A three-state model of the dipole moment μ_z of bromomethane, bounded by hand

Bromomethane, H₃CBr, has C–Br in that order along the threefold axis z, and one H in the yz plane. It has C–H = 1.10 Å, C–Br = 1.95 Å and ∠HCBr = 108°. Take the Coulomb Hamiltonian Ĥ of 6 electrons (38 more are frozen) in 8 orbitals: 10a₁² 6e⁴ of Hartree–Fock (RHF) in cc-pVDZ, and the span of their 5 most occupied MP2 natural virtuals. A is the dipole moment μ_z, Σqz over all charges q, about the centre of nuclear charge (in D).

Keep only the RHF determinant Φ and the normalized parts 10a₁ 6e → 11a₁ 7e of ĤΦ and 10a₁ → 11a₁ of AΦ. In that order, rounding defines a finite model. With rows separated by semicolons, the energy above Φ's, in 0.01 Eh, is
H = [0, 16, 0; 16, 151, −3; 0, −3, 59],
and A = −2.125 + 0.1B, with
B = [0, 0, 57; 0, −7, 48; 57, 48, −10].
Enclose ⟨B⟩ in the lowest eigenvector ψ of H, whose eigenvalue is E₀. Bounds are rounded outwards.

The bounds on s² and 2sΔ, and the second proof's energy U, are rounded up before they are used. Widths and the percentage come from the printed numbers.

Without its first row and column, H has Gershgorin discs that start at 151 − 3 = 148 and 59 − 3 = 56. By interlacing, its second eigenvalue is at least β = 56. The discs of B give −115 ≤ B ≤ 95. A trial vector with mean energy U and variance σ² is within an angle of ψ whose sine s obeys s² ≤ σ²/(σ² + (β − U)²). If B has mean b and variance Δ² in it, splitting ψ along and across it gives b − 2sΔ − s²(b + 115) ≤ ⟨B⟩ ≤ b + 2sΔ + s²(95 − b).

Φ itself has U = b = 0, σ² = 16² = 256 and Δ² = 57² = 3249. So s² ≤ 256/(256 + 56²) ≈ 0.0755, 2sΔ ≤ 31.4, and ⟨B⟩ lies in [−41, 39].

First-order perturbation theory gives (1, −16/151, 0/59), and 20 times that rounds to v = (20, −2, 0). Then v·v = 404, Hv = (−32, 18, 6) and Bv = (0, 14, 1044), so U = −676/404 ≈ −1.673267, σ² = 1384/404 − U² ≈ 0.62592, b = −28/404 ≈ −0.069 and Δ² = 1090132/404 − b² ≈ 2698. So s² ≤ 0.62592/(0.62592 + 57.673²) ≈ 0.000189, 2sΔ ≤ 1.43, and ⟨B⟩ lies in [−1.6, 1.4].

Correcting each entry but the first by its residual over H_ii − U gives (20, −2 − 14.7/152.7, −6/60.7), and 25 times that rounds to v = (500, −52, −2). Then v·v = 252708, Hv = (−832, 154, 38) and Bv = (−114, 268, 26024), so U = −424084/252708 ≈ −1.6781582, σ² = 717384/252708 − U² ≈ 0.022571, b = −122984/252708 ≈ −0.487 and Δ² = 677333396/252708 − b² ≈ 2680. So s² ≤ 0.022571/(0.022571 + 57.678²) ≈ 6.79×10⁻⁶, 2sΔ ≤ 0.270, and ⟨B⟩ lies in [−0.76, −0.21].

A second proof needs no gap. If H + λB − L is positive, its mean in ψ gives λ⟨B⟩ ≥ L − E₀ ≥ L − U, with U = −1.67815 from the last v. Each L is just under the lowest eigenvalue of H + λB, found numerically, at the best of 12 round λ of each sign. For λ = 0.002 and L = −1.67976 that matrix is [1.67976, 16, 0.114; 16, 152.66576, −2.904; 0.114, −2.904, 60.65976]. Eliminating from the last row up, exactly but shown rounded, leaves [1.679546, 16.005458; 16.005458, 152.526735], and finally 1.679546 − 16.005458²/152.526735 ≈ 6×10⁻⁶. All pivots are positive, so ⟨B⟩ ≥ (−1.67976 + 1.67815)/0.002 = −0.805.

For λ = −0.002 and L = −1.67732 that matrix is [1.67732, 16, −0.114; 16, 152.69132, −3.096; −0.114, −3.096, 60.69732]. Eliminating from the last row up, exactly but shown rounded, leaves [1.677106, 15.994185; 15.994185, 152.533402], and finally 1.677106 − 15.994185²/152.533402 ≈ 5×10⁻⁶. All pivots are positive, so ⟨B⟩ ≤ (−1.67732 + 1.67815)/(−0.002) = −0.415.

The second proof's interval is 1.4 times narrower than the first proof's best. Together they put ⟨B⟩ in [−0.76, −0.415], and this model's ⟨A⟩ in [−2.201, −2.1665] D. Diagonalization (uncertified) gives E₀ = −1.67836, a second eigenvalue of 58.9 against β = 56, and ⟨B⟩ = −0.610, of whose size the width is 57%. With all ¹A′ states of these orbitals, ⟨A⟩ would be −2.26; the bounds cover neither the truncation nor the rounding.